Covering a molecule with small reduced density matrices: 6 electrons in 6 orbitals of methyl isocyanate with its C1–N bond stretched to 1.90 Å

Methyl isocyanate (C₂H₃NO, SMILES CN=C=O, with its heavy atoms numbered from the left), with its C1–N bond stretched from 1.41 to 1.90 Å. Bond lengths in Å: N–C3 1.19; C1–H5, C1–H6 1.09. We keep 6 electrons in 6 localized RHF/6-31G orbitals, and freeze the other 24. Filled in the mean field: 1 = σ(C1–H5), 2 = σ(C1–H6), 3 = σ(C1–N–C3). Empty: 4 = σ*(C1–N), 5 = σ*(C1–H5), 6 = σ*(C1–H6).

H = Σ h_pq E_pq + ½ Σ (pq|rs)(E_pq E_rs − δ_qr E_ps), where E_pq = a_p†a_q + b_p†b_q, and a and b annihilate up and down electrons. Our bounds are for this finite model, defined by these rounded integrals, with h_pq = h_qp, (pq|rs) = (qp|rs) = (rs|pq) and all others zero. Repulsion integrals under 12 were replaced by their mean field. All energies are in millihartree.
h11 = −2853, h22 = −2853, h33 = −2294, h44 = −2342, h55 = −1944, h66 = −1944, h12 = −161, h13 = −68, h14 = −22, h15 = −272, h16 = −58, h23 = −68, h24 = −22, h25 = −58, h26 = −272, h34 = −240, h35 = −35, h36 = −35, h45 = −21, h46 = −21, h56 = −17
(11|11) = 695, (11|22) = 416, (11|33) = 295, (11|44) = 445, (11|55) = 637, (11|66) = 411, (22|22) = 695, (22|33) = 295, (22|44) = 445, (22|55) = 411, (22|66) = 637, (33|33) = 539, (33|44) = 465, (33|55) = 286, (33|66) = 286, (44|44) = 585, (44|55) = 433, (44|66) = 433, (55|55) = 635, (55|66) = 404, (66|66) = 635
(12|12) = 18, (14|14) = 31, (15|15) = 159, (16|16) = 20, (24|24) = 31, (25|25) = 20, (26|26) = 159, (34|34) = 113, (45|45) = 25, (46|46) = 25, (56|56) = 18
(11|12) = 20, (11|24) = −14, (11|25) = 29, (11|26) = 96, (11|34) = 89, (11|35) = 24, (11|46) = −25, (22|12) = 20, (22|14) = −14, (22|15) = 96, (22|16) = 29, (22|34) = 89, (22|36) = 24, (22|45) = −25, (33|13) = 16, (33|14) = 25, (33|15) = 48, (33|23) = 16, (33|24) = 25, (33|26) = 48, (33|34) = −86, (33|45) = 17, (33|46) = 17, (44|13) = 15, (44|14) = 19, (44|15) = 107, (44|23) = 15, (44|24) = 19, (44|26) = 107, (44|34) = 36, (44|56) = −16, (55|12) = 12, (55|15) = −23, (55|25) = 22, (55|26) = 95, (55|34) = 86, (55|35) = 21, (55|46) = −19, (66|12) = 12, (66|15) = 95, (66|16) = 22, (66|26) = −23, (66|34) = 86, (66|36) = 21, (66|45) = −19
(12|16) = 16, (12|25) = 16, (12|56) = 14, (13|14) = 15, (13|15) = 12, (14|24) = 12, (14|45) = 24, (15|26) = 41, (15|34) = 32, (16|25) = 14, (16|56) = 17, (23|24) = 15, (23|26) = 12, (24|46) = 24, (25|56) = 17, (26|34) = 32

We want to raise a lower bound on the energy E of the lowest singlet by treating small clusters of orbitals exactly. Which clusters should they be, and how much does it matter that they agree where they overlap? The variational 2-RDM (two-electron reduced density matrix) lower bound, or bootstrap, is a semidefinite program. Its unknowns are the one- and two-body moments (expectation values), and it minimizes ⟨H⟩ under conditions that the true state meets. The moments that it finds, the minimizer, need not be those of any state. They can be taken real, and averaged over spin rotations. We start with the sum rules ⟨N⟩ = 6, ⟨E_pq N⟩ = 6⟨E_pq⟩ and ⟨S²⟩ = 0, and with ⟨O†O⟩ ≥ 0 for every O that removes two electrons (the P condition), adds two (Q) or moves one (G). At each step we try several further conditions, and keep the cheapest that gains at least three quarters as much as the best.

For orbital 1, say, α1 = a1†a1, β1 = b1†b1, α1′ = 1 − α1, n1 = E11, m1 = 2 − n1, S1 is its spin, and z1, s1 and d1 project on zero, single and double occupation. A configuration lists the number of electrons in each orbital. The upper bound comes from a trial state, here the lowest singlet eigenvector, at −10133.258. Its main configurations, with their weights rounded down, are 222000 96.4%, 220200 1.2%, 022020 0.80%, 202002 0.80%, 221100 0.17%, 121110 0.10%. Numbers are computed in floating point unless they are called proved. Proved bounds are rounded outwards. Unproved energies and gains can be off by 1 in their last digit, as we round them so that they add up. Working uses the printed numbers, an expectation value given without working uses the unrounded moments, and a 0 may be a small number rounded.

Step 1. P, Q and G give −10137.181, which leaves a gap of 3.923. We show a few of the moments, rounded, in units of 10⁻⁴. We mostly pick ones that differ a lot from the trial state's, or that a test below depends on.
moment | meaning | trial state | minimizer
d4 | σ*(C1–N) doubly occupied | 140 | 165
z1 | σ(C1–H5) empty | 87 | 103
m1m3 | holes in σ(C1–H5) times holes in σ(C1–N–C3) | 19 | 148
m2m3 | holes in σ(C1–H6) times holes in σ(C1–N–C3) | 19 | 148
S1·S6 | spin correlation of σ(C1–H5) and σ*(C1–H6) | 2 | 11
S3·S4 | spin correlation of σ(C1–N–C3) and σ*(C1–N) | −30 | −25
E51² | a pair from σ(C1–H5) to σ*(C1–H5) | −1810 | −1916
Against the trial state, the minimizer changes the terms of H that move no electrons by +5.47. Among the others, it saves most on moving a pair from σ(C1–H5) to σ*(C1–H5) (−1.67), then a pair from σ(C1–H6) to σ*(C1–H6) (−1.67), then a pair from σ(C1–H5) to σ*(C1–N) (−0.78).
With K = n4 + n5 + n6 electrons excited, ⟨K(K − 1)⟩/⟨K⟩ would be 1 for double excitations alone. It is 1.03 in the trial state and 1.88 in the minimizer, whose excitations come in larger bunches.

Erdahl's T1 condition is ⟨O†O + OO†⟩ ≥ 0 for any sum O of products of three annihilators. The three-body terms cancel. T2 is like T1, but for products of a creator followed by two annihilators. The negative eigenvalues of the whole T1 matrix, over spin orbitals, add up to −1136 in those units, with most weight on products of the orbitals 145 (8%), 246 (8%), 135 (7%) and 236 (7%). Those of T2 add up to −5445, led by 4†34 (3%), 4†15 (3%), 4†26 (3%) and 3†15 (3%).

To find the numbered tests, we scan thousands of simple inequalities at the minimizer, and pick a few that it breaks, favouring short ones with a large estimated gain.

(1) An odd number of electrons in σ(C1–N–C3) leaves a net spin. With Y = m3 − 1 and T = S3 + 2 S4, Y + 2Tz is odd, so its square is at least 1, and averaging over rotations gives 3Y² + 4T² ≥ 3.
⟨Y²⟩ = ⟨1 − m3 + 2 z3⟩ = 10000 − 345 + 2(144) = 9943
⟨T²⟩ = ⟨¾ s3 + 3 s4 + 4 S3·S4⟩ = ¾(57) + 3(26) + 4(−25) = 20.75
⟨3Y² + 4T² − 3⟩ = 3(9943) + 4(20.75) − 30000 = −88, which is impossible. The trial state gives 16.4.

(2) W = S1·S5 − S1·S6 vanishes unless σ(C1–H5) has an unpaired electron. If only orbital 5 has one too, W ≥ −¾, and if only 6 has, W ≥ −¼. If both have, W is 0 in the quartet and ±½√3 in the doublets. So, rounding down, W ≥ −⅞ s1.
⟨⅞ s1 + S1·S5 − S1·S6⟩ = ⅞(17) + (−13) − 11 ≈ −9.1, which is impossible. The trial state gives 6.8.

We can ask that a few orbitals have a positive reduced density matrix, with only the electron numbers and spins that the other orbitals can complete. Its higher moments are new unknowns, shared with any other condition on those orbitals.
A condition's cost is its number of Lagrange multipliers: one for an equation or inequality, and r(r + 1)/2 for each spin block with r rows, which makes 2034 for P, Q and G. Its least eigenvalue is that of its matrix at the current minimizer, in the moments' units, with a row for each distinct product of operators. Its gain is the rise in the bound when we add it and solve again. A density matrix has a row for each allowed state. Higher moments are chosen to make the least eigenvalue as large as possible, even where kept conditions share them.
We rank the small sets of orbitals by an estimate of their gain, and try the leading ones and a few others. Once we have kept two sets of four orbitals, we rank only sets of three, and try a set of four only if a test points to it or it was a runner-up in the last step.
condition | cost | least eigenvalue | gain
density matrix of {3,4} | 15 | −1.1 | 0.105
density matrix of {1,2,5} | 105 | −1.5 | 0.402
density matrix of {1,2,6} | 105 | −1.5 | 0.402
density matrix of {1,3,5} | 105 | −2.0 | 0.352
density matrix of {1,5,6} | 105 | −0.92 | 0.159
density matrix of {3,5,6} | 105 | −0.57 | 0.009
density matrix of {1,2,4,5} | 860 | −0.93 | 1.228
density matrix of {1,2,5,6} | 860 | −0.87 | 2.217
We keep the density matrix of {1,2,5,6}, and the gap falls to 1.706.

T2′ extends T2 by letting each of its two squares add its own single annihilators, on any of the same orbitals, to O. Braces limit O to some orbitals. Doublet or quartet limits O to that spin. An independent density matrix keeps its higher moments to itself, which matters only if it has two or more orbitals in common with another. Three-positivity is ⟨O†O⟩ ≥ 0 for every O with terms of degree one and three, with the three-body moments as new unknowns.
How much of that density matrix was needed? Each of these follows from it, and is tried in its place.
condition | cost | least eigenvalue | gain | part of its gain
T1 on {1,2,5,6} | 220 | −16 | 1.059 | 48%
quartet T2 on {1,2,5,6} | 300 | −19 | 1.324 | 60%
density matrices of {1,2,5}, {1,2,6}, {1,5,6} and {2,5,6} | 420 | −1.6 | 0.823 | 37%
independent density matrices of {1,2,5}, {1,2,6}, {1,5,6} and {2,5,6} | 420 | – | 0.735 | 33%
T2′ on {1,2,5,6} | 2928 | −34 | 1.712 | 77%
T1 on {1,2,5,6} plus T2′ on {1,2,5,6} | 3148 | – | 1.713 | 77%
three-positivity on {1,2,5,6} | 5732 | −30 | 2.084 | 94%

Step 2.
moment | meaning | trial state | minimizer
d4 | σ*(C1–N) doubly occupied | 140 | 154
m1m3 | holes in σ(C1–H5) times holes in σ(C1–N–C3) | 19 | 136
m1n4 | holes in σ(C1–H5) times electrons in σ*(C1–N) | 33 | 144
m2m3 | holes in σ(C1–H6) times holes in σ(C1–N–C3) | 19 | 136
E43² | a pair from σ(C1–N–C3) to σ*(C1–N) | −2273 | −2335
⟨K(K − 1)⟩/⟨K⟩ is 1.67, against 1.03 in the trial state.

(3) This tests the amplitude for moving an electron from σ*(C1–N) to σ*(C1–H6) with the T1 operators u = a1b4a5, v = a1a5b6 and w = a1b4a6, writing (u,v) for ⟨u†v + vu†⟩.
(u,u) = ⟨α1β4α5 + α1′β4′α5′⟩ = ⟨½ m1 − ¼ m1n4 − ¼ m1n5 + ¼ n4n5 − ⅓ S1·S4 + ⅓ S1·S5 − ⅓ S4·S5⟩ = ½(213) − ¼(144) − ¼(389) + ¼(134) − ⅓(2) + ⅓(−12) − ⅓(−1) ≈ 2.4
(v,v) = ⟨α1α5β6 + α1′α5′β6′⟩ = ⟨½ m1 − ¼ m1n5 − ¼ m1n6 + ¼ n5n6 + ⅓ S1·S5 − ⅓ S1·S6 − ⅓ S5·S6⟩ = ½(213) − ¼(389) − ¼(32) + ¼(24) + ⅓(−12) − ⅓(3) − ⅓(−7) ≈ 4.6
(w,w) = ⟨α1β4α6 + α1′β4′α6′⟩ = ⟨½ m1 − ¼ m1n4 − ¼ m1n6 + ¼ n4n6 − ⅓ S1·S4 + ⅓ S1·S6 − ⅓ S4·S6⟩ = ½(213) − ¼(144) − ¼(32) + ¼(134) − ⅓(2) + ⅓(3) − ⅓(−1) ≈ 97
(u,v) = ⟨b6†b4α1′ − b6†b4α5⟩ = ⟨⅓ E64m1 − ⅓ E64n5 − ⅙ E61E14 − ⅙ E54E65⟩ = ⅓(−24) − ⅓(−2) − ⅙(−5) − ⅙(14) ≈ −8.8
(u,w) = ⟨−a6†a5α1′ + a6†a5β4⟩ = ⟨−⅙ E65m1 + ⅓ E65n4 − ⅙ E61E15 + ⅙ E45E64⟩ = −⅙(−7) + ⅓(88) − ⅙(−5) + ⅙(−39) ≈ 24.8
(v,w) = ⟨−a5†b6†b4a6⟩ = ⟨−⅙ E54n6 − ⅓ E64E56⟩ = −⅙(−2) − ⅓(14) ≈ −4.3
For O = 5u + 3v − w, (O,O) = 25(2.4) + 9(4.6) + 97 + 30(−8.8) − 10(24.8) − 6(−4.3) ≈ −288, which is impossible. The trial state gives 183.

(4) This tests the amplitude for moving an electron from σ(C1–N–C3) to σ*(C1–N) with the T2 operators u = b4†a3a4, v = b1†a1a4 and w = b2†a2a4.
(u,u) = ⟨α3α4β4′ + α3′α4′β4⟩ = ⟨½ n4 − d4 + ⅔ S3·S4⟩ = ½(340) − 154 + ⅔(−26) ≈ −1.3, which is already impossible
(v,v) = ⟨α1β1′α4 + α1′β1α4′⟩ = ⟨½ m1 − z1 + ⅔ S1·S4⟩ = ½(213) − 94 + ⅔(2) ≈ 13.8
(w,w) = ⟨α2β2′α4 + α2′β2α4′⟩ = ⟨½ m2 − z2 + ⅔ S2·S4⟩ = ½(213) − 94 + ⅔(2) ≈ 13.8
(u,v) = ⟨−a1†b4†b1a3⟩ = ⟨⅙ E43m1 − ⅓ E41E13⟩ = ⅙(−2) − ⅓(−15) ≈ 4.7
(u,w) = ⟨−a2†b4†b2a3⟩ = ⟨⅙ E43m2 − ⅓ E42E23⟩ = ⅙(−2) − ⅓(−15) ≈ 4.7
(v,w) = ⟨−a1†b2†b1a2⟩ = ⟨⅔ S1·S2⟩ = ⅔(−9) = −6
For O = 3u − v − w, (O,O) = 9(−1.3) + 13.8 + 13.8 − 6(4.7) − 6(4.7) + 2(−6) = −52.5, which is impossible. The trial state gives 21.3.

condition | cost | least eigenvalue | gain if independent | gain
density matrix of {2,3,4} | 105 | −1.0 | – | 0.163
density matrix of {3,4,5} | 105 | −1.3 | – | 0.190
density matrix of {3,4,6} | 105 | −1.3 | – | 0.190
density matrix of {3,5,6} | 105 | −0.63 | 0.007 | 0.011
density matrix of {1,2,3,4} | 860 | −1.5 | 0.902 | 0.909
density matrix of {1,2,4,5} | 860 | −0.54 | 0.362 | 0.449
density matrix of {1,4,5,6} | 860 | −0.70 | 0.361 | 0.419
density matrix of {2,3,4,6} | 860 | −1.3 | 0.605 | 0.615
We keep the density matrix of {1,2,3,4}, and the gap falls to 0.797.

Step 3.
moment | meaning | trial state | minimizer
m1m3 | holes in σ(C1–H5) times holes in σ(C1–N–C3) | 19 | 46
m2m3 | holes in σ(C1–H6) times holes in σ(C1–N–C3) | 19 | 46
m3n4 | holes in σ(C1–N–C3) times electrons in σ*(C1–N) | 575 | 603
E43² | a pair from σ(C1–N–C3) to σ*(C1–N) | −2273 | −2312
E65m3 | an electron from σ*(C1–H5) to σ*(C1–H6), times holes in σ(C1–N–C3) | 0 | 20

The negative eigenvalues of T1 add up to −153, led by 345 (9%), 346 (9%), 145 (9%) and 246 (9%). Those of T2 add up to −710, led by 4†34 (5%), 3†15 (4%), 3†26 (4%) and 4†15 (4%).

(5) This tests the amplitude for moving an electron from σ(C1–N–C3) to σ*(C1–H5) with the T1 operators u = a3a4b5, v = a3a4b6 and w = a3b3a4.
(u,u) = ⟨α3α4β5 + α3′α4′β5′⟩ = ⟨½ m3 − ¼ m3n4 − ¼ m3n5 + ¼ n4n5 + ⅓ S3·S4 − ⅓ S3·S5 − ⅓ S4·S5⟩ = 1
(v,v) = ⟨α3α4β6 + α3′α4′β6′⟩ = ⟨½ m3 − ¼ m3n4 − ¼ m3n6 + ¼ n4n6 + ⅓ S3·S4 − ⅓ S3·S6 − ⅓ S4·S6⟩ = 1
(w,w) = ⟨α3β3α4 + α3′β3′α4′⟩ = ⟨½ n4 + z3 − ½ m3n4⟩ = 8
(u,v) = ⟨−b6†b5α3′ + b6†b5α4⟩ = ⟨−⅓ E65m3 + ⅓ E65n4 + ⅙ E63E35 + ⅙ E45E64⟩ = 0
(u,w) = ⟨b5†b3α3′ − b5†b3α4⟩ = ⟨½ E53m3 − ⅓ E53n4 − ⅙ E43E54⟩ = −4
(v,w) = ⟨b6†b3α3′ − b6†b3α4⟩ = ⟨½ E63m3 − ⅓ E63n4 − ⅙ E43E64⟩ = −4
For O = 3u + 3v + 2w, (O,O) = 9(1) + 9(1) + 4(8) + 18(0) + 12(−4) + 12(−4) = −46, which is impossible. The trial state gives 45.

condition | cost | least eigenvalue | gain if independent | gain
density matrix of {1,3,5} | 105 | −0.37 | 0.019 | 0.031
density matrix of {2,3,6} | 105 | −0.37 | 0.019 | 0.031
density matrix of {3,4,6} | 105 | −0.33 | 0.018 | 0.030
density matrix of {4,5,6} | 105 | 0.11 | 0.000 | 0.000
density matrix of {1,2,4,5} | 860 | −0.11 | 0.053 | 0.114
density matrix of {2,3,4,6} | 860 | −0.34 | 0.182 | 0.231
density matrix of {3,4,5,6} | 860 | −0.27 | 0.090 | 0.105
We keep the density matrix of {2,3,4,6}, and the gap falls to 0.566.

Step 4.
moment | meaning | trial state | minimizer
m1m3 | holes in σ(C1–H5) times holes in σ(C1–N–C3) | 19 | 49
n4n5 | electrons in σ*(C1–N) times electrons in σ*(C1–H5) | 19 | 49
E43² | a pair from σ(C1–N–C3) to σ*(C1–N) | −2273 | −2302
E53m1 | an electron from σ(C1–N–C3) to σ*(C1–H5), times holes in σ(C1–H5) | −1 | 12
E51E43 | electrons from σ(C1–H5) to σ*(C1–H5) and from σ(C1–N–C3) to σ*(C1–N) | −661 | −705
Against the trial state, the minimizer changes the terms of H that move no electrons by +1.59. Among the others, it saves most on moving a pair from σ(C1–N–C3) to σ*(C1–N) (−0.32), then two electrons from σ(C1–H5) and σ(C1–N–C3) to σ*(C1–N) and σ*(C1–H5) (−0.29), then a pair from σ(C1–H5) to σ*(C1–H5) (−0.26).

(6) This tests the amplitude for moving an electron from σ(C1–N–C3) to σ*(C1–H5) with the T2 operators u = b5†a1a5, v = b3†a1a5 and w = b1†a3a5.
(u,u) = ⟨α1α5β5′ + α1′α5′β5⟩ = ⟨½ n5 − d5 + ⅔ S1·S5⟩ = ½(199) − 87 + ⅔(−14) ≈ 3.2
(v,v) = ⟨α1β3′α5 + α1′β3α5′⟩ = ⟨½ m1 − ¼ m1m3 − ¼ m1n5 + ¼ m3n5 + ⅓ S1·S3 + ⅓ S1·S5 + ⅓ S3·S5⟩ = ½(207) − ¼(49) − ¼(368) + ¼(49) + ⅓(0) + ⅓(−14) + ⅓(0) ≈ 6.8
(w,w) = ⟨β1′α3α5 + β1α3′α5′⟩ = ⟨½ m3 − ¼ m1m3 + ¼ m1n5 − ¼ m3n5 + ⅓ S1·S3 + ⅓ S1·S5 + ⅓ S3·S5⟩ = ½(318) − ¼(49) + ¼(368) − ¼(49) + ⅓(0) + ⅓(−14) + ⅓(0) ≈ 222
(u,v) = ⟨b5†b3α1′ − b5†b3α5⟩ = ⟨−½ E53n5 + ⅓ E53m1 − ⅙ E51E13⟩ = −½(−2) + ⅓(12) − ⅙(−4) ≈ 5.7
(u,w) = ⟨−a3†b5†b1a1⟩ = ⟨−½ E31E51⟩ = −½(−4) = 2
(v,w) = ⟨−a3†b3†b1a1⟩ = ⟨−½ E31²⟩ = −½(37) = −18.5
For O = 12u − 10v − w, (O,O) = 144(3.2) + 100(6.8) + 222 − 240(5.7) − 24(2) + 20(−18.5) ≈ −423, which is impossible. The trial state gives 933.

condition | cost | least eigenvalue | gain if independent | gain
density matrix of {1,3,5} | 105 | −0.48 | 0.045 | 0.057
density matrix of {1,4,5} | 105 | −0.11 | 0.009 | 0.047
density matrix of {2,3,5} | 105 | 0.10 | 0.000 | 0.000
density matrix of {3,4,5} | 105 | −0.20 | 0.006 | 0.007
density matrix of {1,2,4,5} | 860 | −0.09 | 0.073 | 0.122
density matrix of {3,4,5,6} | 860 | −0.12 | 0.022 | 0.050
The last addition has raised the gain of the density matrix of {1,3,5} from 0.031 to 0.057. We keep the density matrix of {1,2,4,5}, and the gap falls to 0.444.

Step 5.
moment | meaning | trial state | minimizer
m1n4 | holes in σ(C1–H5) times electrons in σ*(C1–N) | 33 | 47
m3n5 | holes in σ(C1–N–C3) times electrons in σ*(C1–H5) | 20 | 34
n4n5 | electrons in σ*(C1–N) times electrons in σ*(C1–H5) | 19 | 33
E43² | a pair from σ(C1–N–C3) to σ*(C1–N) | −2273 | −2296
E41E53 | electrons from σ(C1–H5) to σ*(C1–N) and from σ(C1–N–C3) to σ*(C1–H5) | 321 | 363

The negative eigenvalues of T1 add up to −45, led by 345 (16%), 135 (10%), 155 (9%) and 145 (9%). Those of T2 add up to −204, led by 3†15 (8%), 5†15 (7%), 1†15 (6%) and 4†34 (6%).

condition | cost | least eigenvalue | gain if independent | gain
density matrix of {1,3,5} | 105 | −0.26 | 0.018 | 0.025
density matrix of {1,3,6} | 105 | 0.10 | 0.000 | 0.000
density matrix of {3,4,5} | 105 | −0.11 | 0.004 | 0.005
density matrix of {3,5,6} | 105 | 0.09 | 0.000 | 0.000
We keep the density matrix of {1,3,5}, and the gap falls to 0.419.

These five additions cost 3545. Leaving out each addition in turn would lose 0.881, 0.178, 0.253, 0.090 and 0.025. For comparison, P, Q and G would leave 1.911 with the density matrices of all triples at a cost of 2100, or 0.777 with all of T1 at a cost of 2695, or 0.050 with all of T2′ at a cost of 30201.

For the conditions that we kept, the Lagrange multipliers write H as a constant plus terms with nonnegative expectation values (a sum-of-squares certificate, too long to print). Rounding them and the trial state, checking in exact arithmetic and rounding the result outwards proves −10133.678 ≤ E ≤ −10133.257.
Evaluating the certificate in the trial state shows where the remaining gap is, rounded so as to add up: 0.021 in P, 0.025 in Q, 0.223 in G, 0.027 in the density matrix of {1,2,5,6}, 0.031 in the density matrix of {1,2,3,4}, 0.044 in the density matrix of {2,3,4,6}, 0.030 in the density matrix of {1,2,4,5} and 0.018 in the density matrix of {1,3,5}.